Three strictly correlated electrons in a dot of 10 squares

In the continuous plane, the density ρ is constant on unit squares, listed with their lowest corners: A (0,0) 0.35, B (1,0) 0.2, C (0,1) 0.95, D (1,1) 0.35, E (0,2) 0.35, F (1,2) 0.2, G (2,2) 0.15, H (0,3) 0.15, J (2,3) 0.15, K (0,4) 0.15. Pairs at distance d repel with w = 1/√(d² + 1). V is the least mean repulsion of any plan, a joint distribution of the 3 positions with density ρ.

Bounds on V are rounded outwards (lower ones down, upper ones up), and the constant κ is rounded up. Gaps come from the printed numbers.

With ∫rρ = (2.85, 5.7) and ∫r²ρ = 18.70, the mean d² of a pair is at most (18.70 − 40.61/3) ≈ 5.16, which would need a fixed centre of mass. As w is falling and convex in d², V ≥ 1.208.

A plan on cell centres becomes a continuous one, with the same distances, when all particles slide together across their cells. This one gives V ≤ 1.532:
probability | cells | d² | repulsion, rounded
0.2 | ACF | 1, 5, 2 | 0.7071 + 0.4082 + 0.5774 = 1.6927
0.1 | ACJ | 1, 13, 8 | 0.7071 + 0.2673 + 0.3333 = 1.3077
0.05 | AEG | 4, 8, 4 | 0.4472 + 0.3333 + 0.4472 = 1.2277
0.2 | BCE | 2, 5, 1 | 0.5774 + 0.4082 + 0.7071 = 1.6927
0.15 | CDH | 1, 4, 5 | 0.7071 + 0.4472 + 0.4082 = 1.5625
0.05 | CDJ | 1, 8, 5 | 0.7071 + 0.3333 + 0.4082 = 1.4486
0.15 | CDK | 1, 9, 10 | 0.7071 + 0.3162 + 0.3015 = 1.3248
0.1 | CEG | 1, 5, 4 | 0.7071 + 0.4082 + 0.4472 = 1.5625

For a lower bound, take any plan and round each coordinate up or down at random, independently and without bias, to a mesh of spacing h. That adds a variance of h²/6 on average, so if w″ ≤ κ the repulsion rises by at most κh²/6 for each pair and axis, or κh² in all. Here w″ peaks at d² = 1.5, and κ = 0.203 suffices. Whatever the plan, each cell's weight goes equally to its corners, giving node occupations m. So for any potential u on the nodes, the rounded plan costs at least the mesh bound, Σmu + min(repulsion − Σu), minimized over all their configurations. For h = 1, with an optimal u rounded:
y = 0, x = 0, 1, 2: m = 0.0875, 0.1375, 0.05; u = 0.358, 0.394, 0.289
y = 1, x = 0, 1, 2: m = 0.325, 0.4625, 0.1375; u = 0.593, 0.732, 0.434
y = 2, x = 0, 1, 2, 3: m = 0.325, 0.4625, 0.175, 0.0375; u = 0.628, 0.808, 0.538, 0.221
y = 3, x = 0, 1, 2, 3: m = 0.125, 0.175, 0.125, 0.075; u = 0.42, 0.532, 0.329, 0.148
y = 4, x = 0, 1, 2, 3: m = 0.075, 0.075, 0.0375, 0.0375; u = 0.173, 0.221, 0.148, 0.035
y = 5, x = 0, 1: m = 0.0375, 0.0375; u = 0, 0.022
Rounded down, Σmu is 1.6062 and the minimum is −0.2963, with particles at (1, 0), (0, 2) and (2, 2).

Finer meshes, with upper bounds from sliding plans across cells of side h (the best of which stands for V in gap/V), give
h | nodes | mesh bound | κh², rounded up | V ≥ | V ≤ | gap/V | time
1 | 20 | 1.309 | 0.203 | 1.106 | 1.532 | 30% | 0.03 s
1/2 | 59 | 1.380 | 0.051 | 1.329 | 1.437 | 7.7% | 0.07 s
1/3 | 118 | 1.396 | 0.023 | 1.373 | 1.420 | 3.3% | 0.2 s
1/4 | 197 | 1.4008 | 0.0127 | 1.3881 | 1.4146 | 1.9% | 0.8 s
1/6 | 415 | 1.4047 | 0.0057 | 1.3990 | 1.4107 | 0.83% | 7 s

Averages over the finest plan (uncertified):
one electron in | the others' centre | nearest neighbour
A, around (0.5, 0.5) | (1.1, 2.4) | 1.4
B, around (1.5, 0.5) | (0.7, 2.1) | 1.6
C, around (0.5, 1.5) | (1.2, 2.1) | 1.3
D, around (1.5, 1.5) | (0.5, 2.4) | 1.3
E, around (0.5, 2.5) | (1.3, 1.4) | 1.4
F, around (1.5, 2.5) | (0.7, 1.1) | 1.5
G, around (2.5, 2.5) | (0.5, 1.6) | 2.1
H, around (0.5, 3.5) | (0.9, 1.3) | 2.0
J, around (2.5, 3.5) | (0.6, 1.4) | 2.5
K, around (0.5, 4.5) | (0.8, 1.5) | 2.8